Pair binding on a seven-site cluster with 15 bonds in the repulsive Hubbard model, over a range of U

The seven sites have one orbital each, and the 15 bonds are 1–2–3–4–5–6, 1–6, 1–7, 2–5, 2–6, 2–7, 3–6, 3–7, 4–6, 4–7 and 5–7. The Hamiltonian is H = −t Σ hᵢⱼ + U Σ nᵢ↑nᵢ↓, where hᵢⱼ = Σσ (c†ᵢσ cⱼσ + h.c.) hops along a bond. Here t = 1, so energies are in units of t.

E(N) is the lowest energy of this finite model with N electrons, and Δ = E(6) + E(4) − 2E(5) is negative when a pair binds. What is its sign throughout 2 ≤ U ≤ 4?

Lower bounds are rounded down, intervals where Δ's sign is proved are rounded inwards, and those that contain a change of sign outwards. Percentages come from the printed intervals.

The one-electron levels are −4.366, −0.670, 0 (twice), 0.550, 2 and 2.487, so five free electrons leave an open shell, with one in the two orbitals at 0. Values on a grid prove nothing in between, but each E is a minimum of functions linear in U, and so is concave. It therefore lies above the chord through any two lower bounds, between their points, and below the straight line ⟨H(U)⟩ of any one trial state, whose slope is that state's number of doubly occupied sites. The lower bounds below come from verified Cholesky factorizations (the numbers of multiplets are 441 for N = 4, 735 for N = 5 and 1225 for N = 6; 1.5 s in all), and the lines from the lowest state at each point, rounded upwards.

U | E(4) ≥ | line above E(4) | E(5) ≥ | line above E(5) | E(6) ≥ | line above E(6)
2 | −8.9586 | −9.8231 + 0.4324U | −8.6540 | −9.784 + 0.5651U | −8.3519 | −9.7253 + 0.6868U
2.2 | −8.8742 | −9.7798 + 0.4117U | −8.5435 | −9.7321 + 0.5404U | −8.2175 | −9.6629 + 0.6571U
2.5 | −8.7551 | −9.7121 + 0.3829U | −8.3867 | −9.6501 + 0.5054U | −8.0268 | −9.5646 + 0.6152U
2.75 | −8.6622 | −9.654 + 0.3607U | −8.2638 | −9.5786 + 0.4782U | −7.8771 | −9.4794 + 0.5827U
3 | −8.5747 | −9.5948 + 0.3401U | −8.1475 | −9.5051 + 0.4526U | −7.7352 | −9.392 + 0.5524U
3.5 | −8.4140 | −9.4756 + 0.3034U | −7.9352 | −9.3193 + 0.3955U | −7.4731 | −9.2139 + 0.4974U
3.8 | −8.3260 | −9.4043 + 0.2838U | −7.8205 | −9.2268 + 0.3702U | −7.3284 | −9.1063 + 0.468U
4 | −8.2705 | −9.3573 + 0.2718U | −7.7604 | −8.9078 + 0.2869U | −7.2367 | −9.0347 + 0.4496U

The lines above the mean of E(4) and E(6) from U = 3 and 3.5 meet at U ≈ 3.2421, at a height of −8.0466. The rival chord, under E(5), is at −8.0447 there and clears both ends too, so Δ < 0 on that whole interval. Between U = 3.8 and 4, the chord under E(5) minus the line −9.2553 + 0.3759U above the mean of E(4) and E(6) goes from 0.00638 to −0.0087, which gives Δ < 0 from 3.8 up to 3.884. Between U = 4 and 3.8, the chord under the mean of E(4) and E(6) minus the line −8.9078 + 0.2869U above E(5) goes from 0.0066 to −0.00962, which gives Δ > 0 from 4 down to 3.919. The points were chosen one at a time, each near the middle of a long stretch that was still open. Using every interval's chords and the lines from its two ends, they decide this much:

point added | proved | share of the range left open
2 and 4 | Δ < 0 on (2, 2.008); Δ > 0 on (3.96, 4) | 98%
3 | Δ < 0 on (2, 2.018) and (2.882, 3.12); Δ > 0 on (3.943, 4) | 84%
2.5 | Δ < 0 on (2, 2.04), (2.387, 2.694) and (2.778, 3.12); Δ > 0 on (3.943, 4) | 63%
3.5 | Δ < 0 on (2, 2.04), (2.387, 2.694) and (2.778, 3.66); Δ > 0 on (3.93, 4) | 35%
2.2 | Δ < 0 on (2, 2.694) and (2.778, 3.66); Δ > 0 on (3.93, 4) | 18%
3.8 | Δ < 0 on (2, 2.694) and (2.778, 3.884); Δ > 0 on (3.919, 4) | 6.0%
2.75 | Δ < 0 on (2, 3.884); Δ > 0 on (3.919, 4) | 1.8%

Δ changes sign somewhere in 3.884 ≤ U ≤ 3.919. Repulsion alone thus binds a pair here: at U = 3.5, two copies of the cluster gain at least 0.0163 (in units of t) by holding 4 and 6 electrons instead of 5 each.